Six quantum particles joined as a network of 6 bonds: bounds from springs

Six distinguishable particles of mass 1, except that numbers 4 and 5 have mass 2, move in the three-dimensional continuum at zero total momentum. They are bonded along 16, 26, 36, 45, 46, 56, and H = Σpᵢ²/2mᵢ + Σ_bonds v(r), with ħ = 1. Bound the ground-state energy E for v = −1/r and v = r.

Bounds are rounded outwards (lower ones down, upper ones up), and the constants in their formulas in the safe direction. Percentages come from the printed numbers.

If the kinetic energy is at least Σap², with each p conjugate to its bond, then E is at least the sum of the lowest levels e(a) of ap² + v. The naive split divides each particle's 1/2m equally among its bonds. Any springs kr²/2 on the bonds give a split that wastes nothing: if their ground state has ⟨r²⟩ = (3/2)D on a bond, then a = kD²/2 and p = Σₗ⟨rₗ·r⟩pₗ/⟨r²⟩ (optimized Hall–Post). In the tables D, a and e are rounded down in turn, and sums count each bond of a row. For k = 1 the normal modes' z = ω² solve (z − 1)²(2z − 3)(2z² − 13z + 8) = 0, and are 0.688, 1, 1, 1.50, 5.81, so Σω = ΣD ≈ 6.465.
bonds | naive a | D | a
16, 26, 36 | 1/2 + 1/10 = 3/5 | 1.28388 | 0.82417
45 | 1/8 + 1/8 = 1/4 | 0.81649 | 0.33332
46, 56 | 1/8 + 1/10 = 9/40 | 0.89848 | 0.40363

For v = −1/r, scaling gives e(a) = −0.25/a. The best springs obey k ∝ 1/D^(3/2), solved by iteration (0.04 s) and rounded.
bond | naive e | e at k = 1 | tuned k | D | a | e
16 (×3) | −0.4167 | −0.3034 | 0.13 | 3.4001 | 0.7514 | −0.3328
45 | −1.0000 | −0.7501 | 1 | 0.8671 | 0.3759 | −0.6651
46 (×2) | −1.1112 | −0.6194 | 0.66 | 1.1433 | 0.4313 | −0.5797
Summing over bonds gives E ≥ −4.4725 (naive), −2.8991 (k = 1) and −2.8229 (tuned k). Parabolas α + 0.204 kr²/2 that touch v lie above it, so envelope theory gives Σα + (3/2)Σω ≤ −3.7625 + 5.5536 × √0.204, and E ≤ −1.2541. A Gaussian with variances sD has ⟨H⟩ ≤ 1.3884/s − 3.6473/√s, so E ≤ −2.3953 at s = 0.58. Write it as exp(−ρ²/4s). Any function of this hyperradius ρ sees at most −0.37024∇² − 13.405/ρ in 15 dimensions, the operator that reproduces those terms, so E ≤ −2.4762. A sum of 50 Gaussians reaches −2.6881 (9.8 s).
Thus −2.8229 ≤ E ≤ −2.6881. Relative to the best upper bound, the three splits fall short by 66%, 7.8% and 5.0%, and the envelope misses by 53%. Tuning the springs closes 36% of the gap left at k = 1.

For v = r, scaling gives e(a) ≥ 2.3381 a^(1/3). The best springs obey k ∝ 1/√D, solved by iteration (0.05 s) and rounded.
bond | naive e | e at k = 1 | tuned k | D | a | e
16 (×3) | 1.972 | 2.19214 | 0.75 | 1.47453 | 0.81533 | 2.18427
45 | 1.472 | 1.62112 | 1 | 0.82478 | 0.34013 | 1.63209
46 (×2) | 1.422 | 1.72792 | 0.94 | 0.93246 | 0.40865 | 1.73505
Summing over bonds gives E ≥ 10.232 (naive), 11.65338 (k = 1) and 11.65500 (tuned k). Parabolas α + 0.866 kr²/2 that touch v lie above it, so envelope theory gives Σα + (3/2)Σω ≤ 4.116 + 8.844 × √0.866, and E ≤ 12.347. A Gaussian with variances sD has ⟨H⟩ ≤ 2.21082/s + 10.3444 √s, so E ≤ 11.6885 at s = 0.567. Functions of its hyperradius see at most −0.589552∇² + 2.71577 ρ in 15 dimensions, so E ≤ 11.6798. A sum of 50 Gaussians reaches 11.6630 (2.9 s).
Thus 11.65500 ≤ E ≤ 11.6630. Relative to the best upper bound, the three splits fall short by 12%, 0.082% and 0.069%, and the envelope misses by 5.9%. Tuning the springs closes 17% of the gap left at k = 1.